Local-energy lower bounds in the S sector of charges −2, −1, +3 with masses 3, 1, 1

Particles 1, 2 and 3 have charges −2, −1, +3 and masses 3, 1, 1, and move in continuous space. With ħ = 1,
H = p₁²/6 + p₂²/2 + p₃²/2 − 6/r₁ − 3/r₂ + 2/r₁₂,
where r₁ and r₂ are measured from particle 3 and p₃ = −p₁ − p₂.
The S sector has L = 0 and even parity. Its continuum starts at E∞ = −13.5, the 1s energy of the pair (1, 3), whose reduced mass is 0.75. Bound the bottom E₁ of its spectrum from below without knowing any higher level, with gaps relative to the binding energy B = E∞ − E₁.

Bounds and the final range are rounded outwards (lower ends down, upper ends up). Gaps come from the printed numbers.

Barta's inequality. Take φ = exp(−S), which needn't be normalizable. Writing ψ = φf gives ⟨H⟩ = ∫ |φ|² Σᵢ|∇ᵢf|²/(2mᵢ) + ⟨Hφ/φ⟩, so E₁ is at least the infimum of the local energy Hφ/φ = V + Σᵢ(ΔᵢS − |∇ᵢS|²)/(2mᵢ). The poles of the potential V cancel if S's slope in each distance is exactly that pair's reduced mass times its attraction, here 0.75 × 6, 0.5 × 3 and −0.75 × 2. That gives S₀ = 4.5r₁ + 1.5r₂ − 1.5r₁₂ and, with θᵢ the angle at particle i,
Hφ/φ = −17.25 + 2.25 cos θ₁ + 2.25 cos θ₂ − 6.75 cos θ₃.
This is least on a straight line, since a stationary triangle would need all three cosines' coefficients to share a strict sign. With particle 1, 2 or 3 in the middle it is −24, −24 or −6, so E₁ ≥ −24. Dropping the repulsion and p₃² gives −58.5, which is worse. From above, 140 Hylleraas terms give E₁ ≤ −13.9010, which sets the scale B ≈ 0.4010.

Cubic corrections. Take S = S₀ + P/(ℓ² + r₁² + r₂²) with ℓ = 0.8, where the cubic P leaves those slopes unchanged wherever two particles meet. Hφ/φ is concave in P, so the best P solves a convex problem. Its terms were dropped one at a time, always the one least missed on a sample of triangles. The table admits them in the reverse order, and gives the best bound so far:
term added | E₁ ≥ | gap/B
r₁₂² | −24 | 25
r₂(r₁² − r₁₂²) | −24 | 25
r₁³ | −19.38 | 14
r₂³ | −18.98 | 13
[r₁r₂(r₁ + r₂ − r₁₂) + r₁₂(r₁² + r₂²)/2] | −18.92 | 13
r₁(r₂² − r₁₂²) | −18.85 | 12
r₁₂³ | −16.87 | 7.4
r₁² | −16.81 | 7.3
r₂² | −16.41 | 6.3
r₁₂(r₁² − r₂²) | −16.4 | 6.2
With all the terms, ℓ = 0.2 gives −18.11, ℓ = 0.4 gives −17.07, ℓ = 2 gives −18.01 and ℓ = 5 gives −20.9.

Certificates. Clearing denominators turns Hφ/φ − E into a polynomial of degree 11, and its Bernstein coefficients are checked to be nonnegative on boxes of size and shape that cover all triangles, however large. With P's coefficients rounded, which can cost a little,
P = 1.3r₁₂² − 1.9r₁³ − 0.54r₂(r₁² − r₁₂²) proves E₁ ≥ −19.4;
P = 1.26r₁₂² − 2.22r₁³ − 1.48r₂³ − 1.35r₁₂³ − 1.53r₁(r₂² − r₁₂²) − 2.08r₂(r₁² − r₁₂²) + 2.47[r₁r₂(r₁ + r₂ − r₁₂) + r₁₂(r₁² + r₂²)/2] proves E₁ ≥ −16.95;
P = 0.665r₁² + 0.396r₂² + 1.17r₁₂² − 2.17r₁³ − 1.32r₂³ − 1.06r₁₂³ − 1.17r₁(r₂² − r₁₂²) − 1.76r₂(r₁² − r₁₂²) + 1.92[r₁r₂(r₁ + r₂ − r₁₂) + r₁₂(r₁² + r₂²)/2] proves E₁ ≥ −16.45. On a few triangles, the local energy of S₀ compares as follows with that for the last P, whose three parts use the unrounded slopes:
r₁, r₂, r₁₂ | Hφ/φ for S₀ | S's three slopes | V | terms linear in S | quadratic term | Hφ/φ
0.3, 0.6, 0.3 | −24.0 | 4.48, 1.01, −0.265 | −18.333 | 21.882 | −19.104 | −15.555
0.3, 1.5, 1.8 | −6.0 | 4.48, 0.164, 0.533 | −20.9 | 18.9 | −13.7 | −15.7
0.6, 0.3, 0.3 | −24.0 | 3.41, 1.66, −0.362 | −13.3333 | 17.0889 | −16.4243 | −12.6687
0.6, 0.9, 1.2 | −12.0 | 3.60, 0.848, 0.600 | −11.67 | 6.61 | −9.79 | −14.85
0.6, 3, 3 | −15.5 | 4.46, −0.0395, 0.482 | −10.3 | 9.5 | −13.4 | −14.2
0.9, 1.2, 1.5 | −14.1 | 3.19, 0.786, 0.554 | −7.8 | 3.7 | −8.3 | −12.4
1.5, 0.6, 1.2 | −20.3 | 2.08, 1.93, 0.270 | −7.3333 | 8.4709 | −9.3035 | −8.1659
1.8, 2.4, 3 | −14.1 | 3.02, 0.898, 0.235 | −3.9 | 1.5 | −7.2 | −9.6

What holds the cubic bound down at ℓ = 0.8. The dual optimum (uncertified) is a distribution over the triangles where Hφ/φ is least. Each row merges nearby triangles and shows the heaviest:
weight | r₁, r₂, r₁₂
51% | 0.34, 0.94, 1.10
15% | infinitely large, as 1.00 : 1.00 : ≈ 0 (flat)
12% | 0.280, 0.280, ≈ 0 (flat)
7% | 0.001, 0.611, 0.610 (flat)
6% | 0.137, 0.521, 0.384 (flat)
5% | 0.414, ≈ 0, 0.414 (flat)
4% | all others

Higher degrees. Take S = S₀ + P/(ℓ² + r₁² + r₂²)ⁿ, with P of degree 2n + 1 and ℓ from a coarse scan:
n | coefficients | ℓ | E₁ ≥ | gap/B | seconds
1 | 10 | 0.8 | −16.4 | 6.2 | 0.9
2 | 40 | 0.6 | −14.122 | 0.55 | 5
3 | 98 | 0.4 | −13.9307 | 0.074 | 30
So −13.9307 ≤ E₁ ≤ −13.9010. The binding energy lies between 0.4010 and 0.4307.